A donor and its image at an impenetrable interface

Let r₁ and r₂ be the distances from z = −0.5 and z = 0.5 on the axis. An electron is kept to z > 0, with ψ = 0 on the boundary and H = −½∇² + 0.5/r₁ − 1/r₂ (its own image is neglected), in effective atomic units. Enclose E, the lowest level that is even in y, in the continuum (y, z) plane.

Bounds are rounded outwards (lower ones down, upper ones up), as are the least and greatest ratios before they are added. Gaps come from the printed numbers.

Removing the wall and the repulsion gives E ≥ −2.

With ξ, η = (r₁ ± r₂) and ψ = f(ξ)g(η), 2r₁r₂(H − ε)ψ/ψ = α(ξ) + β(η), where
  αf = (1 − ξ²)f″ − ξf′ − (½εξ² + ½ξ)f,
  βg = (η² − 1)g″ + ηg′ + (½εη² − 1.5η)g.
For positive f and g that vanish at the wall, min α + min β ≥ 0 proves E ≥ ε, and max α + max β ≤ 0 proves E ≤ ε, since (H − ε)ψ/ψ then has one sign (Barta). Write ε = −p²/0.5. Put t = (ξ − 1)/(ξ + 1) in f and η = 1 − t in g, with derivatives in t from now on. The form f = e^(−pξ)(ξ + 1)^σ u(t), with σ = 0.25/p − 0.5, keeps α bounded. When a quotient's numerator and denominator are expanded in t^j(1 − t)^(n − j), it is a weighted mean of the ratios of their coefficients.

At p = 0.66:
  1089αu = −(1089t − 2178t² + 1089t³)u″ − (544.5 − 5316.96t + 1897.5t²)u′ + (714.6084 − 82t)u,
  u = 35 + t,
  α = (24466.794 + 3161.5684t − 1979.5t²)/[1089(35 + t)],
  with ratios 24466.794/38115 ≈ 0.64192, 52095.1564/77319 ≈ 0.67377, 25648.8624/39204 ≈ 0.65424.
  βg = −(2t − t²)g″ − (1 − t)g′ − (1.9356 − 2.3712t + 0.4356t²)g, and a finite β needs g″(1) = 0,
  g = (1 − t)(41 − 13t + 5t² + 2t³ − 2t⁴ + t⁵) = 41 − 54t + 18t² − 3t³ − 4t⁴ + 3t⁵ − t⁶,
  β = (−25.3596 + 14.382t − 49.3632t² + 107.6476t³ − 98.5644t⁴ + 28.4508t⁵ + 3.2424t⁶ − 0.4356t⁷)/(41 − 13t + 5t² + 2t³ − 2t⁴ + t⁵),
  with ratios −25.3596/41 ≈ −0.61853, −163.1352/274 ≈ −0.59538, −495.6228/788 ≈ −0.62896, −811.0244/1267 ≈ −0.64011, −761.552/1231 ≈ −0.61865, −431.8104/723 ≈ −0.59725, −143/238 ≈ −0.60084, −20/34 ≈ −0.58824.
Since 0.6419 − 0.6402 > 0, E ≥ −0.872.

At p = 0.62:
  961αu = −(961t − 1922t² + 961t³)u″ − (480.5 − 4491.28t + 1627.5t²)u′ + (531.2284 − 55.5t)u,
  u = 1,
  α = (531.2284 − 55.5t)/961,
  with ratios 531.2284/961 ≈ 0.55279, 475.7284/961 ≈ 0.49503.
  βg = −(2t − t²)g″ − (1 − t)g′ − (1.8844 − 2.2688t + 0.3844t²)g,
  g = (1 − t)(36 − 11t + 4t² + 2t³ − 2t⁴ + t⁵) = 36 − 47t + 15t² − 2t³ − 4t⁴ + 3t⁵ − t⁶,
  β = (−20.8384 + 12.4052t − 46.3328t² + 103.5348t³ − 98.2312t⁴ + 28.8092t⁵ + 3.0376t⁶ − 0.3844t⁷)/(36 − 11t + 4t² + 2t³ − 2t⁴ + t⁵),
  with ratios −20.8384/36 ≈ −0.57884, −133.4636/241 ≈ −0.55379, −409.508/694 ≈ −0.59007, −671.3952/1117 ≈ −0.60107, −628.66/1086 ≈ −0.57888, −359.532/638 ≈ −0.56353, −123/210 ≈ −0.58571, −18/30 ≈ −0.60000.
Since 0.5528 − 0.5537 < 0, E ≤ −0.768.

Polynomials fitted to flatten α and β do better, and are checked exactly. Numerical solutions guide the fits and each ε. The ranges are taken at ε ≈ E, and gaps are relative to the free level's binding 2 for charge 1. Degree 2 was dropped as too coarse.
degree | range of α | range of β | lower | upper | relative gap | seconds
3 | 3.4e-4 | 0.33 | −1.09 | −0.53 | 0.28 | 0.09
4 | 7.5e-5 | 0.089 | −0.89 | −0.73 | 0.080 | 0.08
6 | 4.5e-6 | 0.0033 | −0.8204 | −0.8147 | 0.0029 | 0.1
8 | 3.4e-7 | 1.2e-4 | −0.81771 | −0.81750 | 1.1e-4 | 0.1
11 | 9.5e-9 | 7.1e-7 | −0.8176087 | −0.8176074 | 6.5e-7 | 0.2
α and β approach the separation constants 0.5950 and −0.5950 (uncertified).

Varying the nucleus's z:
nucleus's z | lower | upper
0.35 | −0.3191 | −0.3190
0.45 | −0.6523 | −0.6522
0.5 | −0.8177 | −0.8176
0.7 | −1.3033 | −1.3032